Onsager's lower bound for Ds²⁸⁺

The darmstadtium ion Ds²⁸⁺ has 82 electrons and a fixed nucleus, with H = Σᵢ(−½∇ᵢ² − 110/rᵢ) + W (continuum, nonrelativistic, atomic units), where W sums 1/rᵢⱼ over 3321 pairs. Bound its lowest energy E by replacing W with a one-electron potential.

Bounds are rounded outwards (lower ones down, upper ones up). Gaps and percentages come from the printed numbers.

The Hartree–Fock determinant [Xe] 4f¹⁴ 5d¹⁰ 5f⁴ ⁵I gives E ≤ −38917. Its repulsion, 12145, is a spherical Hartree energy of 12693 less X = 548 for exchange and self-interaction. Dropping W leaves hydrogenic shells with 2, 8, 18, 32 and 22 electrons, so E ≥ −110²(2/2 + 8/8 + 18/18 + 32/32 + 22/50) = −53724.

Smear each electron into a unit cloud ∝ exp(−|x − xᵢ|²/s²). By Newton's theorem two clouds repel by at most 1/rᵢⱼ, and the 82 clouds minus any screening charge σ have positive Coulomb energy, a square that we drop. If σ is a sum of Gaussians with charges q and radii a,

W ≥ Σᵢu(rᵢ) − D,  u(r) = Σq erf(r/√(a² + s²))/r − 1/(√(2π)s),  D = ΣΣqq′/√(π(a² + a′²)).

The electrons are now independent, so E is at least the sum of the 82 lowest levels of −½∇² − 110/r + u, less D. One Gaussian, with q = 68.8, a = 0.17 and s = 0.043, makes u = 68.8 erf(r/√0.030749)/r − 1/(0.043√(2π)) and D = 68.8²/(0.17√(2π)) ≤ 11108.06. Sturm counts bound the levels from below, per electron: 1s² −5617.76, 2s² −1095.01, 2p⁶ −1090.57, 3s² −309.34, 3p⁶ −301.60, 3d¹⁰ −284.99, 4s² −116.17, 4p⁶ −110.16, 4d¹⁰ −97.16, 4f¹⁴ −74.40, 5s² −66.38, 5p⁶ −63.68, 5d¹⁰ −58.19, 5f⁴ −49.75, so E ≥ −29449.38 − 11108.06 ≥ −40558.

Mean radii run from 0.014 to 0.61, so let each electron take, at each r, the allowed s that makes u largest. Each row refits the parameters (the first four rows start from the later ones), and its gap is measured from −38917.

Gaussians in σ | total charge | allowed widths | E ≥ | gap | gap/X | seconds
1 | 68.8 | 0.043 | −40558 | 1641 | 2.99 | 1
4 | 82.1 | 0.035 | −39974 | 1057 | 1.93 | 1
4 | 82.2 | 0.021, 0.067 | −39629 | 712 | 1.30 | 1
5 | 81.9 | 0.016, 0.037, 0.092 | −39540 | 623 | 1.14 | 2
1 | 65 | all | −40272 | 1355 | 2.47 | 0.7
2 | 76.7 | all | −39542 | 625 | 1.14 | 1
3 | 80.8 | all | −39462 | 545 | 0.995 | 3
4 | 81.9 | all | −39449 | 532 | 0.971 | 3
5 | 82.1 | all | −39448 | 531 | 0.969 | 4

Of the first row's gap, more Gaussians alone remove 36%, free widths alone 17%, and both 68%.

With the single width 0.035, (q, a) = (4.2, 0.04), (13.9, 0.075), (33, 0.19), (31, 0.46) gives D ≤ 12118.78 and, per electron, the lower bounds 1s² −5519.32, 2s² −1033.07, 2p⁶ −1019.19, 3s² −298.93, 3p⁶ −287.60, 3d¹⁰ −262.09, 4s² −107.89, 4p⁶ −101.82, 4d¹⁰ −89.21, 4f¹⁴ −70.68, 5s² −51.88, 5p⁶ −49.12, 5d¹⁰ −43.74, 5f⁴ −36.57, so E ≥ −27854.76 − 12118.78 ≥ −39974.

The last row's (q, a) = (1.3, 0.012), (4.5, 0.031), (14.2, 0.079), (33.4, 0.2), (28.7, 0.48) gives D ≤ 12541.03 (the unrounded sum of self-energies near 56.2, 261, 1018, 2225, 685 and cross terms near 199, 261, 245, 87.7, 850, 838, 303, 2489, 945, 2080). At a few radii, with one term for each Gaussian and the smeared electron's self-energy last, adding the terms as rounded:

r | best s | u(r) | screened charge 110 − ru
0.01 | 0.0097 | 83 + 152 + 200 + 188 + 67 − 41 = 649 | 103.5
0.02 | 0.013 | 58 + 135 + 196 + 187 + 67 − 31 = 612 | 97.8
0.05 | 0.021 | 25.9 + 84.7 + 174.1 + 183.6 + 67.2 − 19.0 = 516.5 | 84.2
0.1 | 0.033 | 13.0 + 44.9 + 128.0 + 171.9 + 66.4 − 12.1 = 412.1 | 68.8
0.2 | 0.057 | 6.5 + 22.5 + 70.7 + 138.0 + 63.4 − 7.0 = 294.1 | 51.2
0.5 | 0.14 | 2.60 + 9.00 + 28.40 + 66.55 + 48.37 − 2.85 = 152.07 | 34.0
1 | 0.34 | 1.30 + 4.50 + 14.20 + 33.39 + 28.23 − 1.17 = 80.45 | 29.6

Its lowest levels, beside those of the bare nucleus:

subshell | electrons | −110²/2n² | level ≥ | running sum
1s | 2 | −6050 | −5414.88 | −10829.76
2s | 2 | −1513 | −1004.00 | −12837.76
2p | 6 | −1513 | −980.06 | −18718.12
3s | 2 | −672 | −291.99 | −19302.10
3p | 6 | −672 | −279.35 | −20978.20
3d | 10 | −672 | −255.14 | −23529.60
4s | 2 | −378 | −102.36 | −23734.32
4p | 6 | −378 | −96.05 | −24310.62
4d | 10 | −378 | −84.03 | −25150.92
4f | 14 | −378 | −67.10 | −26090.32
5s | 2 | −242 | −44.40 | −26179.12
5p | 6 | −242 | −41.51 | −26428.18
5d | 10 | −242 | −36.16 | −26789.78
5f | 4 | −242 | −29.09 | −26906.14

So E ≥ −26906.14 − 12541.03 ≥ −39448, and the gap of 531 is 1.4% of the upper bound's size and 4.4% of the repulsion. Deleting each Gaussian in turn, without refitting, costs 52, 309, 1344, 2740 and 737.

Evaluating each step in the determinant splits the gap (uncertified):

source | first row | last row
smearing | 669 | 231
square: clouds about their spherical mean | 412 | 295
square: that mean minus σ | 484 | 1
the rest: orbital relaxation, mesh and rounding | 76 | 4

The hole energy, u minus the potential of σ, stands in for exchange. Per electron:

orbital | ⟨r⟩ | s there | exchange | hole energy | ratio
1s | 0.014 | 0.011 | −38.9 | −59.5 | 1.5
2s | 0.057 | 0.023 | −16.6 | −28.6 | 1.7
2p | 0.048 | 0.021 | −16.5 | −31.8 | 1.9
3s | 0.14 | 0.043 | −8.76 | −15.8 | 1.8
3p | 0.13 | 0.041 | −8.63 | −16.7 | 1.9
3d | 0.11 | 0.036 | −8.52 | −17.6 | 2.1
4s | 0.29 | 0.078 | −4.83 | −8.85 | 1.8
4p | 0.29 | 0.078 | −4.68 | −9.05 | 1.9
4d | 0.28 | 0.076 | −4.44 | −9.20 | 2.1
4f | 0.25 | 0.068 | −4.07 | −9.33 | 2.3
5s | 0.55 | 0.16 | −2.42 | −4.59 | 1.9
5p | 0.56 | 0.16 | −2.26 | −4.56 | 2.0
5d | 0.58 | 0.17 | −1.93 | −4.39 | 2.3
5f | 0.61 | 0.18 | −1.74 | −4.06 | 2.3

Summed over the determinant's electrons, hole energies overshoot exchange by 41, 116, 153, 156 and 52 in shells n = 1, 2, 3, 4 and 5. The gap is 19 times the 5f orbital's binding energy, 28.0, far too coarse for ionization energies.